Exactly solvable pieces for the spin-1 Heisenberg model on a 1/6-depleted body-centred cubic lattice, J = (1, 1/3, 1, 1/3)

Spins 1 sit on an infinite body-centred cubic lattice with 1/6 of its sites removed. Its 3D cell has five sites (A1, A2, B, C1, C2), and C1(−1,0,0) is C1 shifted by (−1,0,0) cells. Each cell's 16 bonds form four symmetry classes:
class 1, J₁ = 1: A1–C1, A1–C1(−1,0,0), A1–C1(0,1,0), A2–C2, A2–C2(1,0,0), A2–C2(0,−1,0) (making sheets)
class 2, J₂ = 1/3: A1–B, A1–B(−1,0,0), A1–B(−1,−1,0), A2–B, A2–B(0,−1,0), A2–B(−1,−1,0) (making sheets)
class 3, J₃ = 1: A1–C2(0,0,1), A2–C1(0,0,−1) (making dimers)
class 4, J₄ = 1/3: A1–C2, A2–C1 (making dimers)
H = Σ J Sᵢ·Sⱼ counts each bond once, with ħ = 1. Bound the ground-state energy per site, e.

Decimal bounds are rounded outwards (lower ones down, upper ones up). Gaps and percentages come from the printed numbers.

Let cₖ be the mean of ⟨S·S⟩ over class k. The classes have 6/5, 6/5, 2/5 and 2/5 bonds per site, so e = (6/5)c₁ + (2/5)c₂ + (2/5)c₃ + (2/15)c₄. An operator inequality on a small piece, averaged over its symmetry copies, constrains c₁, c₂, c₃ and c₄ in any state. Minimizing e under such constraints gives a lower bound. A piece's sites are numbered as listed, and a sum of spins shares its letter with its quantum number.

Single bonds allow −2 ≤ c₁, c₂, c₃, c₄ ≤ 1, so e ≥ −64/15, with the optimum c = (−2, −2, −2, −2).

Stars.
(a) On the four-arm star {A1, C1, C1(−1,0,0), C1(0,1,0), C2(0,0,1)}, K = S₂+S₃+S₄+S₅ and T = S₁+K give S₁·K = (1/2)T(T+1) − (1/2)K(K+1) − 1, with minimum −5 at (K, T) = (4, 3) (next −4 at (3, 2), then −3 at (2, 1)). Its bonds 1–2, 1–3, 1–4 (class 1) and 1–5 (class 3) give 3c₁ + c₃ ≥ −5, which the last optimum's −8 violates.
(b) On the five-arm star {A1, C1, C2, C1(−1,0,0), C1(0,1,0), C2(0,0,1)}, K = S₂+…+S₆ and T = S₁+K give S₁·K = (1/2)T(T+1) − (1/2)K(K+1) − 1, with minimum −6 at (K, T) = (5, 4) (next −5 at (4, 3), then −4 at (3, 2)). Its bonds 1–2, 1–4, 1–5 (class 1), 1–6 (class 3) and 1–3 (class 4) give 3c₁ + c₃ + c₄ ≥ −6, which the last optimum's −10 violates.
(c) On the seven-arm star {A1, B, C1, B(−1,0,0), C1(−1,0,0), C1(0,1,0), C2(0,0,1), B(−1,−1,0)}, K = S₂+…+S₈ and T = S₁+K give S₁·K = (1/2)T(T+1) − (1/2)K(K+1) − 1, with minimum −8 at (K, T) = (7, 6) (next −7 at (6, 5), then −6 at (5, 4)). Its bonds 1–3, 1–5, 1–6 (class 1), 1–2, 1–4, 1–8 (class 2) and 1–7 (class 3) give 3c₁ + 3c₂ + c₃ ≥ −8, which the last optimum's −14 violates.
By (a), (b) and (c), e = (2/15)(3c₁ + c₃) + (2/15)(3c₁ + c₃ + c₄) + (2/15)(3c₁ + 3c₂ + c₃) ≥ −2/3 − 4/5 − 16/15 = −38/15, now at c = (−4/3, −1, −1, −1).

Complete multipartite pieces.
(d) On the square {A1, A2, C1, C2} (opposite corners first), K = S₁+S₂, L = S₃+S₄ and T = K+L give K·L = (1/2)T(T+1) − (1/2)L(L+1) − (1/2)K(K+1), with minimum −6 at (K, L, T) = (2, 2, 0) (next −5 at (2, 2, 1)). Its bonds 1–3, 2–4 (class 1) and 1–4, 2–3 (class 4) give 2c₁ + 2c₄ ≥ −6, which the last optimum's −14/3 satisfies.
They gain nothing, as c = (−4/3, −1, −1, −1) still satisfies all 8 inequalities kept for these pieces. The others aren't listed here.

Trial states give upper bounds.
Put B, C1 and C2 down and A1 and A2 up in every cell. Then 6 of 6, 6 of 6, 2 of 2 and 2 of 2 bonds are antiparallel, so c = (−1, −1, −1, −1) and e ≤ −32/15 < −2.1333.
On each antiparallel bond of class 1 or 3, with i up and j down, now apply exp(−2iθ SˣᵢSʸⱼ), and write s = sin θ, u = cos θ. These gates commute, and a partner of spin S shortens a site's mean spin by u^(2S). Summing 2S over a site's partners gives m = 8 (A1, A2, C1, C2) and 0 (B). With g = uᵐ⁻¹, a gated bond's ⟨S·S⟩ is multiplied by gᵢgⱼ + s(gᵢ + gⱼ), and any other's by u^(2S) for each partner that its ends don't share:
  c₁ = −u¹⁴ − 2su⁷
  c₂ = −u⁸
  c₃ = −u¹⁴ − 2su⁷
  c₄ = −u¹⁶
At s = 0.11, c ≈ (−1.1291, −0.9525, −1.1291, −0.9072) and e ≤ −2.3085.

Each row keeps the pieces above it, except in the last column. Gaps run from the exact fractions above to the −2.3085 of the gated state, relative to its magnitude.
pieces added | inequalities kept for these pieces (the strongest for each left side) | e ≥ | gap | e ≥ from these and single bonds
single bonds | 8 | −4.2667 | 85% | −4.2667
stars | 36 | −2.5334 | 9.7% | −2.5334
complete multipartite pieces | 8 | −2.5334 | 9.7% | −3.3334
The last column also rests on:
  2c₁ + 2c₂ ≥ −6, from equal weights on the square {A1, A1(1,0,0), B, C1} (opposite corners first)
  2c₁ + 2c₃ ≥ −6, from equal weights on the square {A1, A2(0,0,1), C1, C2(0,0,1)} (opposite corners first)
  for complete multipartite pieces, e = (4/15)c₁ + (1/15)(2c₁ + 2c₄) + (1/5)(2c₁ + 2c₂) + (1/5)(2c₁ + 2c₃) ≥ −8/15 − 2/5 − 6/5 − 6/5 = −10/3
Of the inequalities kept in all rows together, 38 aren't printed above, as no bound in the table needs them.

So −2.5334 ≤ e ≤ −2.3085. The gated state leaves slack 0.4836 in (a), 0.5764 in (b) and 0.6261 in (c). Multiplied by 2/15, 2/15 and 2/15, that is 29%, 34% and 37% of the gap of 0.2249. With e ≤ −2.3085, single bonds and the lettered inequalities force c₁ ≤ −0.552; −1.448 ≤ c₂ ≤ −0.437; c₄ ≤ 0.687.

Varying J₃ alone also uses:
  3c₁ + c₄ ≥ −5, from equal weights on the four-arm star {A1, C1, C2, C1(−1,0,0), C1(0,1,0)}
  3c₁ + c₂ ≥ −5, from equal weights on the four-arm star {A1, B, C1, C1(−1,0,0), C1(0,1,0)}
  3c₁ + 3c₂ ≥ −7, from equal weights on the six-arm star {A1, B, C1, B(−1,0,0), C1(−1,0,0), C1(0,1,0), B(−1,−1,0)}
The bound is then a broken line:
J₃ | optimal c | e ≥
0 to 1 | (−4/3, −1, −1, −1) | −32/15 − (2/5)J₃
1 to 2 | (−1, −1, −2, −1) | −26/15 − (4/5)J₃